Temple's inequality by Wick ordering in two dimensions

(a) A particle in two dimensions has H = −∇² + V with V = x⁴/2 + x³y/10 + y⁴/5 + 4x² − xy/10 + y² (ħ²/2m = 1). E₀ is its lowest energy. Enclose E₀ from the mean and variance of H in a Gaussian.
(b) As in (a), with V = x⁴/2 + x³y/2 + y⁴/5 + 4x² − xy/10 + y².

Bounds are rounded outwards (lower ones down, upper ones up), and energy variances are rounded up. Gaps and percentages come from the rounded numbers as printed.

(a) The ground state is unchanged by every reversal of coordinates that keeps V; let E₁ be the next such level. With V₀ = 4x² + 9y²/4,
  V − V₀ = (1/2)(x² + xy/10 − y²/4)² + (27/160)(2xy/27 + y² − 100/27)² + (659/2700)(xy − 10/659)² − 3051/1318
V₀'s first such excited state is the one that grows as y² times its Gaussian, at 2 + 3/2 + 3 + 3 = 19/2, so E₁ ≥ 19/2 − 3051/1318 > 71/10 = ρ. If E₁ ≥ ρ, then (H − E₀)(H − ρ) ≥ 0, so a state of mean energy η < ρ and variance σ² gives Temple's bounds η − σ²/(ρ − η) ≤ E₀ ≤ η.

If a Gaussian φ² gives x the variance α, the Wick powers :x²: = x² − α, :x³: = x³ − 3αx and :x⁴: = x⁴ − 6αx² + 3α² are orthogonal, with ⟨(:xⁿ:)²⟩ = n!αⁿ. Mixed powers are their products. In them, the constant term of Hφ/φ is η and the rest gives σ².

Take φ = e^(−11x²/10 − 5y²/8), with variances (5/22, 2/5). Then
  Hφ/φ = x⁴/2 + x³y/10 + y⁴/5 − 21x²/25 − xy/10 − 9y²/16 + 69/20
    = (1/2):x⁴: + (1/10):x³y: + (1/5):y⁴: − (87/550):x²: − (7/220):xy: − (33/400):y²: + 97029/30250
  σ² = (1/2)²(1875/29282) + (1/10)²(75/2662) + (1/5)²(384/625) + (87/550)²(25/242) + (7/220)²(1/11) + (33/400)²(8/25) ≤ 0.0458
with 54% of that from :y⁴:. So η = 97029/30250 and E₀ ≥ 97029/30250 − 0.0458/(71/10 − 97029/30250) > 3.1958.

So 3.1958 ≤ E₀ ≤ 3.2076, a gap of 0.37% of the zero-point energy. Numerically (uncertified) E₀ ≈ 3.20366. On the same scale the lower bound misses it by 0.25%, and the upper by 0.12%.

(b) With V₀ = 4x² + 16y²/9,
  V − V₀ = (1/2)(x² + xy/2 − y²/5 − 1/5)² + (9/50)(5xy/18 + y² − 184/81)² + (11/180)(xy + 184/99)² + x²/5 − 689/594
V₀'s first such excited state is the one that grows as y² times its Gaussian, at 2 + 4/3 + 8/3 + 8/3 = 26/3, so E₁ ≥ 26/3 − 689/594 > 15/2 = ρ.

Take φ = e^(−x² − 3y²/4), with variances (1/4, 1/3). Then
  Hφ/φ = x⁴/2 + x³y/2 + y⁴/5 − xy/10 − 5y²/4 + 7/2
    = (1/2):x⁴: + (1/2):x³y: + (1/5):y⁴: + (3/4):x²: + (11/40):xy: − (17/20):y²: + 519/160
  σ² = (1/2)²(3/32) + (1/2)²(1/32) + (1/5)²(8/27) + (3/4)²(1/8) + (11/40)²(1/12) + (17/20)²(2/9) ≤ 0.281
with 57% of that from :y²:. So η = 519/160 and E₀ ≥ 519/160 − 0.281/(15/2 − 519/160) > 3.1777.

Take φ = e^(−11x²/10 − 5y²/8), with variances (5/22, 2/5). Then
  Hφ/φ = x⁴/2 + x³y/2 + y⁴/5 − 21x²/25 − xy/10 − 9y²/16 + 69/20
    = (1/2):x⁴: + (1/2):x³y: + (1/5):y⁴: − (87/550):x²: + (53/220):xy: − (33/400):y²: + 97029/30250
  σ² = (1/2)²(1875/29282) + (1/2)²(75/2662) + (1/5)²(384/625) + (87/550)²(25/242) + (53/220)²(1/11) + (33/400)²(8/25) ≤ 0.0577
with 43% of that from :y⁴:. So η = 97029/30250 and E₀ ≥ 97029/30250 − 0.0577/(15/2 − 97029/30250) > 3.1941.

So 3.1941 ≤ E₀ ≤ 3.2076, a gap of 0.42% of the zero-point energy. Numerically (uncertified) E₀ ≈ 3.20245. On the same scale the lower bounds 3.1777 and 3.1941 miss it by 0.77% and 0.26%, and the upper bounds 3.2438 and 3.2076 by 1.3% and 0.16%.